Moment bounds for a ligand-centred triangle of ions of spin 1/2, 1 and 1, with an extra electron

The cluster has seven orbitals and 10 electrons, with model parameters in eV:
- ion A: orbital d₁ at ε = −2; U = 5
- ions B and C: orbitals d₁ and d₂ at ε = −5.4; U = 5, J = 0.8
- ligand L: orbitals x and y at ε = 0; no interaction
Each atom has Σ εᵢnᵢ + U Σ nᵢ↑nᵢ↓, plus Kanamori's (U − 5J/2)nᵢnⱼ − 2J Sᵢ·Sⱼ + J(c†ᵢ↑c†ᵢ↓cⱼ↓cⱼ↑ + h.c.) for each pair of its orbitals. The hopping −t Σσ (c†ᵢσ cⱼσ + h.c.) has t = 1.2 for A(d₁)–L(x); t = −0.6 for B(d₁)–L(x) and C(d₁)–L(x); t = 1.04 for B(d₁)–L(y); t = −1.04 for C(d₁)–L(y).

E(S) is this finite model's lowest energy with total spin S, measured from −15.4 eV, the rounded minimum without hopping. Do high-degree operators on single atoms or bilinears between atoms give the better lower bound?

Bounds are rounded outwards (lower ones down, upper ones up). Gaps and percentages come from the printed numbers.

Writing n(s) for n electrons with spin s, the interacting atoms have these lowest energies at and near their fillings:
- A: 0(0) at 0; 1(1/2) at −2; 2(0) at 1
- B and C: 1(1/2) at −5.4; 2(0) at −6.6; 2(1) at −8.2; 3(1/2) at −5.2; 4(0) at 0.4

Without hopping, a lowest state has 1(1/2) on A, 2(1) on B, 3(1/2) on C and 4(0) on L, at −2 − 8.2 − 5.2. With it, numerical eigenvectors give E(0) ≤ −1.1533, E(1) ≤ −1.1656 and E(2) ≤ −1.2007. For certified lower bounds we minimize ⟨H⟩ over symmetric moments that make ⟨X†Y⟩ positive semidefinite for X and Y in one list for the whole cluster, in a state annihilated by Σnᵢ − 10, by the total Sᶻ − S and S⁺, and by operators that lead to an impossible sector. The list always has 1, c, c† and the bilinears within each atom.

One route adds the bilinears between atoms, which gives the D, Q and G conditions. The other makes each interacting atom's density matrix positive, and adds the spin-½ parts of its cubic operators c†cc and quintic ones c†c†ccc, with adjoints, in which just one orbital, a hopping one, appears an odd number of times. For example, with B's orbitals numbered in order, the commutator of c₁↑ with that atom's energy is −5.4c₁↑ + 5n₁↓c₁↑ + 2.6n₂↑c₁↑ + 3.4n₂↓c₁↑ − 0.8S⁻₂c₁↓ + 0.8c†₁↓c₂↓c₂↑. Spin dressing adds Sᶻc↑ + S⁻c↓, with an ion's spin and another atom's hopping electron.

constraints | moments for each S | seconds | E(0) ≥ | E(1) ≥ | E(2) ≥ | gap/|E(1)|
atomic density matrices | 110, 221, 221 | 0.3 | −2.162 | −1.802 | −1.2008 | 55%
those + cubic | 170, 341, 341 | 1 | −1.534 | −1.498 | −1.2008 | 29%
those + cubic + quintic | 258, 517, 517 | 1.8 | −1.466 | −1.417 | −1.2008 | 22%
DQG | 287, 697, 697 | 2.1 | −1.644 | −1.611 | −1.2008 | 38%
DQG + atomic density matrices | 293, 707, 707 | 3.7 | −1.368 | −1.330 | −1.2008 | 14%
both routes | 405, 931, 931 | 9.8 | −1.334 | −1.297 | −1.2008 | 11%
both + spin dressing | 601, 1353, 1353 | 28 | −1.265 | −1.2349 | −1.2008 | 5.9%

For the triplet, which hopping takes down to −1.17 eV, DQG leaves 1.8 times the gap that the atomic route does. The trial states put the triplet 35.1 meV above the quintet, but the best bracket on E(1) is 69.3 meV wide, so the table doesn't prove that order. These are some uncertified optimal moments for S = 1, each rounded on its own, where a hop is Σσ (c†c + h.c.).

mean of | first row | with cubic | DQG | last row | trial state, symmetrized
electrons in A(d₁) | 1.428 | 1.207 | 1.151 | 1.218 | 1.158
electrons in B(d₁) | 1.000 | 1.183 | 1.250 | 1.159 | 1.012
electrons in B(d₂) | 1.499 | 1.419 | 1.292 | 1.389 | 1.995
electrons in C(d₁) | 1.000 | 1.183 | 1.250 | 1.159 | 1.138
electrons in C(d₂) | 1.501 | 1.419 | 1.292 | 1.389 | 1.000
electrons in L(x) | 1.857 | 1.788 | 1.841 | 1.817 | 1.832
electrons in L(y) | 1.714 | 1.801 | 1.925 | 1.869 | 1.864
spin squared on A | 0.429 | 0.592 | 0.635 | 0.583 | 0.629
spin squared on B | 1.376 | 1.231 | 1.272 | 1.298 | 0.690
spin squared on C | 1.373 | 1.231 | 1.272 | 1.298 | 1.827
hop A(d₁)–L(x) | 0.572 | 0.777 | 0.678 | 0.682 | 0.683
hop B(d₁)–L(x) | −0.286 | −0.406 | −0.284 | −0.388 | −0.378
hop B(d₁)–L(y) | 0.990 | 0.651 | 0.337 | 0.483 | 0.439
hop C(d₁)–L(x) | −0.286 | −0.406 | −0.284 | −0.388 | −0.276
spin product of A and B | 0.062 | −0.169 | −0.315 | −0.276 | −0.570

Scaling every hopping changes the comparison as follows, leaving out S = 2 (within 1 meV throughout).

S | factor | E(S) ≤ | with cubic | gap | DQG | gap
0 | 0.25 | −0.0769 | −0.1043 | 36% | −0.712 | 826%
0 | 0.5 | −0.2999 | −0.410 | 37% | −0.900 | 200%
0 | 2 | −4.8103 | −5.285 | 9.9% | −4.8629 | 1.1%
0 | 4 | −15.4657 | −15.746 | 1.8% | −15.4682 | 0.016%
1 | 0.25 | −0.0821 | −0.1014 | 24% | −0.712 | 767%
1 | 0.5 | −0.3173 | −0.3982 | 25% | −0.896 | 182%
1 | 2 | −4.2656 | −4.823 | 13% | −4.3208 | 1.3%
1 | 4 | −12.2977 | −12.876 | 4.7% | −12.3094 | 0.095%